Exactly solvable pieces for the spin-1/2 Heisenberg model on the J₁–J₂ face-centred cubic lattice, J = (1, 1/2)

Spins 1/2 sit on the infinite J₁–J₂ face-centred cubic lattice. Its 3D cell has one site (A), and A(1,0,0) is A shifted by (1,0,0) cells. Each cell's nine bonds form two symmetry classes:
class 1, J₁ = 1: A–A(1,0,0), A–A(0,1,0), A–A(0,0,1), A–A(1,−1,0), A–A(1,0,1), A–A(0,1,1) (first neighbours, making a connected net)
class 2, J₂ = 1/2: A–A(1,1,1), A–A(1,−1,1), A–A(1,−1,−1) (second neighbours, making separate nets)
H = Σ J Sᵢ·Sⱼ counts each bond once, with ħ = 1. Bound the ground-state energy per site, e.

Decimal bounds are rounded outwards (lower ones down, upper ones up). Gaps and percentages come from the printed numbers.

Let cₖ be the mean of ⟨S·S⟩ over class k. The classes have 6 and 3 bonds per site, so e = 6c₁ + (3/2)c₂. An operator inequality on a small piece, averaged over its symmetry copies, constrains c₁ and c₂ in any state. Minimizing e under such constraints gives a lower bound. A piece's sites are numbered as listed, and a sum of spins shares its letter with its quantum number.

Single bonds allow −3/4 ≤ c₁, c₂ ≤ 1/4, so e ≥ −45/8, with the optimum c = (−3/4, −3/4).

Stars.
(a) On the twelve-arm star {A, A(1,0,0), A(−1,0,0), A(0,1,0), A(0,−1,0), A(0,0,1), A(0,0,−1), A(1,−1,0), A(−1,1,0), A(1,0,1), A(−1,0,−1), A(0,1,1), A(0,−1,−1)}, K = S₂+…+S₁₃ and T = S₁+K give S₁·K = (1/2)T(T+1) − (1/2)K(K+1) − 3/8, with minimum −7/2 at (K, T) = (6, 11/2) (next −3 at (5, 9/2), then −5/2 at (4, 7/2)). Its twelve bonds of class 1 give 12c₁ ≥ −7/2, which the last optimum's −9 violates.
(b) On the 18-arm star {A, A(1,0,0), A(−1,0,0), A(0,1,0), A(0,−1,0), A(0,0,1), A(0,0,−1), A(1,−1,0), A(−1,1,0), A(1,0,1), A(−1,0,−1), A(0,1,1), A(0,−1,−1), A(1,1,1), A(1,−1,1), A(1,−1,−1), A(−1,1,1), A(−1,1,−1), A(−1,−1,−1)}, K = S₂+…+S₁₉ and T = S₁+K give S₁·K = (1/2)T(T+1) − (1/2)K(K+1) − 3/8, with minimum −5 at (K, T) = (9, 17/2) (next −9/2 at (8, 15/2), then −4 at (7, 13/2)). Its twelve class-1 and six class-2 bonds give 12c₁ + 6c₂ ≥ −5, which the last optimum's −27/2 violates.
By (a) and (b), e = (1/4)(12c₁) + (1/4)(12c₁ + 6c₂) ≥ −7/8 − 5/4 = −17/8, now at c = (−7/24, −1/4).

Simplices.
(c) On the 5-site simplex {A, A(1,0,0), A(0,0,−1), A(1,−1,0), A(0,−1,−1)}, T = S₁+…+S₅ gives (the sum of all pairs' products among S₁, S₂, S₃, S₄, S₅) = (1/2)T(T+1) − 15/8, with minimum −3/2 at T = 1/2 (next 0 at 3/2, then 5/2 at 5/2). Its bonds 1–2, 1–3, 1–4, 1–5, 2–3, 2–4, 3–5, 4–5 (class 1) and 2–5, 3–4 (class 2) give 8c₁ + 2c₂ ≥ −3/2, which the last optimum's −17/6 violates.
By (c), e = (3/4)(8c₁ + 2c₂) ≥ −9/8, now at c = (−1/4, 1/4).

Complete multipartite pieces.
(d) On the triangular bipyramid {A, A(1,0,0), A(0,0,−1), A(0,1,0), A(1,−1,0)}, K = S₄+S₅ and T = S₁+S₂+S₃+K give S₁·S₂ + S₁·S₃ + S₁·K + S₂·S₃ + S₂·K + S₃·K = (1/2)T(T+1) − (1/2)K(K+1) − 9/8, with minimum −7/4 at (K, T) = (1, 1/2) (next −3/4 at (0, 1/2), then −1/4 at (1, 3/2)). Its bonds 1–2, 1–3, 1–4, 1–5, 2–3, 2–4, 2–5, 3–4 (class 1) and 3–5 (class 2) give 8c₁ + c₂ ≥ −7/4, which the last optimum's −7/4 just meets.
They gain nothing, as c = (−1/4, 1/4) still satisfies all 13 inequalities kept for these pieces. The others aren't listed here.

Pieces with weighted inner bonds gain nothing, as c = (−1/8, −1/4) has the same energy and satisfies the earlier ones and all 120 inequalities kept for these pieces, which aren't listed here.

Trial states give upper bounds.
Put A up, reversing with each step along the third axis. Then 3 of 6 and 3 of 3 bonds are antiparallel, so c = (0, −1/4) and e ≤ −3/8 = −0.375.
On each antiparallel bond of class 1, with i up and j down, now apply exp(−2iθ SˣᵢSʸⱼ), and write s = sin θ, u = cos θ. These gates commute, and a partner of spin S shortens a site's mean spin by u^(2S). Summing 2S over a site's partners gives m = 6. With g = uᵐ⁻¹, a gated bond's ⟨S·S⟩ is multiplied by gᵢgⱼ + s(gᵢ + gⱼ), and any other's by u^(2S) for each partner that its ends don't share:
  c₁ = (1/8)u⁸ − (1/8)u¹⁰ − (1/4)su⁵
  c₂ = −(1/4)u¹²
At s = 0.22, c ≈ (−0.04362, −0.18564) and e ≤ −0.5401.
Or isolate the tetrahedron {A, A(1,−1,1), A(0,0,1), A(1,−1,0)}, repeated by (1,0,0), (1,−2,0) and (0,1,2). Rotation-averaged ground states make all other bonds vanish. On {A, A(1,−1,1), A(0,0,1), A(1,−1,0)}, K = S₁+S₂, L = S₃+S₄ and T = K+L give K·L + (1/2)S₃·S₄ + (1/2)S₁·S₂ = (1/2)T(T+1) − (1/4)L(L+1) − (1/4)K(K+1) − 3/4, with minimum −7/4 at (K, L, T) = (1, 1, 0). So e ≤ (−7/4)/4 = −7/16 = −0.4375.

Each row keeps the pieces above it, except in the last column. Gaps run from the exact fractions above to the −0.5401 of the gated state, relative to its magnitude.
pieces added | inequalities kept for these pieces (the strongest for each left side) | e ≥ | gap | e ≥ from these and single bonds
single bonds | 4 | −5.6250 | 941% | −5.6250
stars | 4 | −2.1250 | 293% | −2.1250
simplices | 4 | −1.1250 | 108% | −1.1250
complete multipartite pieces | 13 | −1.1250 | 108% | −1.4584
pieces with weighted inner bonds | 120 | −1.1250 | 108% | −1.1250
The last column also rests on:
  7c₁ + 2c₂ ≥ −7/4, from equal weights on the triangular bipyramid {A(0,1,0), A(1,0,1), A(0,1,1), A, A(1,0,0)}
  16c₁ + 4c₂ ≥ −3, from weights 2 (3–4, 3–5, 3–6, 4–5, 4–6, 5–6) and 1 (1–3, 1–4, 1–5, 1–6, 2–3, 2–4, 2–5, 2–6) on the 6-site piece {A, A(1,0,0), A(0,1,0), A(1,0,1), A(0,1,1), A(1,1,1)}
  for complete multipartite pieces, e = (1/6)(8c₁ + c₂) + (2/3)(7c₁ + 2c₂) ≥ −7/24 − 7/6 = −35/24
  for pieces with weighted inner bonds, e = (3/8)(16c₁ + 4c₂) ≥ −9/8
Of the inequalities kept in all rows together, 135 aren't printed above, as no bound in the table needs them.

So −1.1250 ≤ e ≤ −0.5401. With e ≤ −0.5401, single bonds and the lettered inequalities force −0.250 ≤ c₁ ≤ 0.098.

Varying J₂ alone also uses:
  6c₂ ≥ −2, from equal weights on the six-arm star {A, A(1,1,1), A(1,−1,1), A(1,−1,−1), A(−1,1,1), A(−1,1,−1), A(−1,−1,−1)}
  11c₁ ≥ −9/4, from weights 3 (1–2) and 1 (1–3, 1–4, 1–5, 1–6, 2–3, 2–4, 2–5, 2–6) on the 6-site piece {A, A(1,0,0), A(0,1,0), A(0,0,−1), A(1,−1,0), A(1,0,1)}
  96c₁ + 18c₂ ≥ −33/2, from weights 7 (1–2, 1–3, 2–3, 5–6, 5–7, 6–7) and 6 (1–4, 1–5, 1–6, 1–7, 2–4, 2–5, 2–6, 2–7, 3–4, 3–5, 3–6, 3–7) on the 7-site piece {A, A(1,0,0), A(0,1,0), A(0,0,−1), A(1,0,1), A(0,1,1), A(1,1,1)}
The bound is then a broken line:
J₂ | optimal c | e ≥
0 to 3/8 | (−9/44, 23/132) | −27/22 + (23/44)J₂
3/8 to 1/2 | (−1/8, −1/4) | −3/4 − (3/4)J₂
1/2 to 2 | (−5/48, −1/3) | −5/8 − J₂